A two-electron quantum dot, between two solvable couplings

Two electrons in ℝ² have H = ½(p₁² + p₂² + r₁² + r₂²) + V in oscillator units, with V = 10/r at distance r. In effective atomic units that is ω = 1/100. E is the lowest level with relative angular momentum 4 (a singlet) and an unexcited centre of mass.

Bounds are rounded outwards (lower ones down, upper ones up), and λ's fraction of the way between the solvable couplings is rounded down. Relative errors come from the printed numbers.

Write the state as f(r) times the free r⁴ exp(−r²/4). On f, H = 6 + K + V, and means ⟨…⟩ have the weight r⁹ exp(−r²/2). Here Krᵏ = k rᵏ − k(k + 8) rᵏ⁻². With V = λ/r and ε = E − 6, f = Σcₖrᵏ needs k(k + 8)cₖ = λcₖ₋₁ + (k − 2 − ε)cₖ₋₂, with c₀ = 1.

To end at degree 3 the series needs ε = 3, and then c₁ = (1/9)λ, c₂ = −3/20 + (1/180)λ², c₃ = −(67/5940)λ + (1/5940)λ³ and c₄ = 1/320 − (5/14256)λ² + (1/285120)λ⁴. The largest zero of c₄, λ² = 50 + √1609, λ ≈ 9.49275209, gives the nodeless ground state f ≈ 1 + 1.055r + 0.3506r² + 0.03694r³.

To end at degree 4 the series needs ε = 4, and then c₁ = (1/9)λ, c₂ = −1/5 + (1/180)λ², c₃ = −(8/495)λ + (1/5940)λ³, c₄ = 1/120 − (1/1760)λ² + (1/285120)λ⁴ and c₅ = (97/257400)λ − (7/617760)λ³ + (1/18532800)λ⁵. The largest zero of c₅, λ² = 105 + √4041, λ ≈ 12.9834071, gives likewise f ≈ 1 + 1.443r + 0.7365r² + 0.1586r³ + 0.01222r⁴.

ε(λ) is concave, being a minimum of linear functions, and λ = 10 lies at least 0.14531 of the way from 9.49275209 to 12.9834071, so ε ≥ 3 + 0.14531 ≥ 3.1453. The two exact states, used as trial states, give the tangents 3 + 0.50724791 × 0.29326883 ≤ 3.14877 and 4 − 2.9834071 × 0.28002855 ≤ 3.16457, whose slopes are their means of 1/r. The chord can be rescaled. Give the first problem 0.86 of the relative kinetic energy and 0.83 of the trap, and the second the rest. They use 9.49275209(0.86³ × 0.83)^¼ + 12.9834071(0.14³ × 0.17)^¼ ≈ 9.9997 of λ, so ε ≥ 8√(0.86 × 0.83) + 9√(0.14 × 0.17) − 5 ≥ 3.14738.

At λ = 10 itself, take ε = 3.14, the best from a scan, and stop at degree 4, working with exact coefficients and rounding only for display:
f ≈ 1 + (10/9)r + 0.39856r² + 0.048721r³ + 0.00068442r⁴
(K + V − 3.14)f ≈ 2.330×10⁻⁵r³ + 0.0005886r⁴.
Both are positive, so Barta gives ε ≥ 3.14.
With 3.18 and degree 3:
f ≈ 1 + (10/9)r + 0.39656r² + 0.046768r³
(K + V − 3.18)f ≈ −0.0002588r² − 0.008418r³.
Their signs differ everywhere, so the mean energy is lower and ε ≤ 3.18.

⟨Krᵏ⟩ = 0 and ⟨r⟩ = μ = (315/128)√(π/2) ≈ 3.084328 give ⟨r²⟩ = 10, ⟨r³⟩ = 11μ, ⟨r⁴⟩ = 120, ⟨r⁵⟩ = 143μ, ⟨r⁶⟩ = 1680, ⟨r⁷⟩ = 2145μ and ⟨r⁸⟩ = 26880. So Barta's unrounded f has ⟨f²⟩ ≈ 116.90, mean 3.14 + 0.0082441394 and variance 1.3256×10⁻⁵. The series ends at degree 5 with one change of sign at λ ≈ 9.879, where the second level is therefore at least 5, and it rises with λ, so Temple subtracts 1.3256×10⁻⁵/(5 − 3.1482441394).

Against the estimate ε ≈ 3.14823711 from 14 powers:
method | ε | relative error
chord | ≥ 3.1453 | 0.093%
rescaled chord | ≥ 3.14738 | 0.027%
series of degree 4 | ≥ 3.14 | 0.26%
Temple | ≥ 3.14823698 | 4.1×10⁻⁶%
better tangent | ≤ 3.14877 | 0.017%
series of degree 3 | ≤ 3.18 | 1.0%
mean of Barta's f | ≤ 3.1482442 | 0.00023%
Hence 9.14823698 ≤ E ≤ 9.1482442.